Hydrogen in a hard sphere with an electric field

In atomic units and without spin, H = ½p² − 1/r + 6z in the continuum ball r < 1, with ψ = 0 at its wall. Enclose E, the lowest level with L_z = 1. Levels are counted within that sector.

Bounds are rounded outwards (lower ones and floors down, upper ones up). Gaps come from the printed numbers.

Split off U = 6z, which is at least −6 in the ball. The rest separates, and local energies bound its first levels:
level | orbital | at least | with U = −6
1 | 2p | 8.22 | 2.22
2 | 3d | 14.96 | 8.96
3 | 4f | 22.89 | 16.89

Try f = r(1 − r)Y(1, 1), where Y(ℓ, m) are normalized spherical harmonics with Condon–Shortley signs.
  zY(1, 1) = r[(√5/5)Y(2, 1)], and ⟨r⟩ = 5/8.
With ⟨½p²⟩ = 21/2 and ⟨1/r⟩ = 7/4, E ≤ 10.5 − 1.75 ≤ 8.75, and the variance is 34.94. Temple's bound E ≥ ⟨H⟩ − variance/(ρ − ⟨H⟩) needs a floor ρ under level 2 but above ⟨H⟩, and 8.96 is one.

To raise it, replace U by sU − 6(1 − s), so that every level rises with s. A floor ρ for one level then stays valid at larger s. There, each negative root of (H − ρ)v = μ(H − ρ)²v in a basis gives a floor ρ + 1/μ for one of the levels below (Lehmann). With 105 polynomials, and each s chosen beforehand from their Ritz values:
s | floor used | new floors, from level 1 | seconds, given the matrices
1 | 16.89 for level 3 | 7.84, 14.86 | 0.004
With ρ = 14.86 as the floor for level 2, the single function f gives E ≥ 8.750 − 34.94/6.11 ≥ 3.0. Four orthogonal functions, each normalized, do better:
function | row of H | row of H² | coefficient
r(1 − r)Y(1, 1) | 8.7500, 3.2920, 1.7321, 0 | 111.500, 231.837, 46.765, 20.057 | 50
r(1 − r)(r − 5/8)Y(1, 1) | 3.2920, 30.4500, 0.8050, 1.4830 | 231.837, 1467.147, 55.007, 132.057 | −9
r²(1 − r)Y(2, 1) | 1.7321, 0.8050, 16.5000, 6.8756 | 46.765, 55.007, 413.455, 807.504 | −4
r²(1 − r)(r − 7/10)Y(2, 1) | 0, 1.4830, 6.8756, 46.3571 | 20.057, 132.057, 807.504, 3841.458 | 1
That mixture has ⟨H⟩ ≈ 20972.4283/2598 ≈ 8.0725, ⟨H²⟩ ≈ 177815.491/2598 ≈ 68.443 and variance 3.28, so 7.58 ≤ E ≤ 8.08.

Lehmann's lower bound is Temple's for the best mixture. Here it and Ritz's upper bound use polynomials in r, x, y and z that vanish at the wall, and Δ ≈ 7.02 is the distance to level 2.
degree | functions | Lehmann from 8.96 | Lehmann from 14.86 | Ritz | gap/Δ | seconds, given the matrices
2 | 1 | −158 | 3.0 | 8.8 | 0.83 | 0.003
3 | 3 | 3.4 | 7.58 | 7.97 | 0.056 | 0.005
4 | 6 | 7.48 | 7.806 | 7.849 | 0.0061 | 0.005
5 | 10 | 7.798 | 7.8415 | 7.8432 | 2.4e-4 | 0.004
6 | 15 | 7.8409 | 7.84264 | 7.84275 | 1.6e-5 | 0.003
8 | 28 | 7.8427297 | 7.84273211 | 7.84273255 | 6.3e-8 | 0.003

The best function has ⟨z⟩ ≈ −0.125 (f has 0), and its largest weights are 0.94668 on Y(1, 1), 0.05246 on Y(2, 1), 8.5e-4 on Y(3, 1) and 6.2e-6 on Y(4, 1) (uncertified).

Scaling the applied field:
factor | steps in s | level 2's floor before | after | lower | upper
0.1 | 0 | 14.36 | 14.36 | 8.2192 | 8.2193
0.3 | 1 | 13.16 | 14.95 | 8.1883 | 8.1884
0.7 | 1 | 10.76 | 14.91 | 8.0352 | 8.0353
1 | 1 | 8.96 | 14.86 | 7.8427 | 7.8428
1.3 | 1 | 7.16 | 14.78 | 7.5870 | 7.5871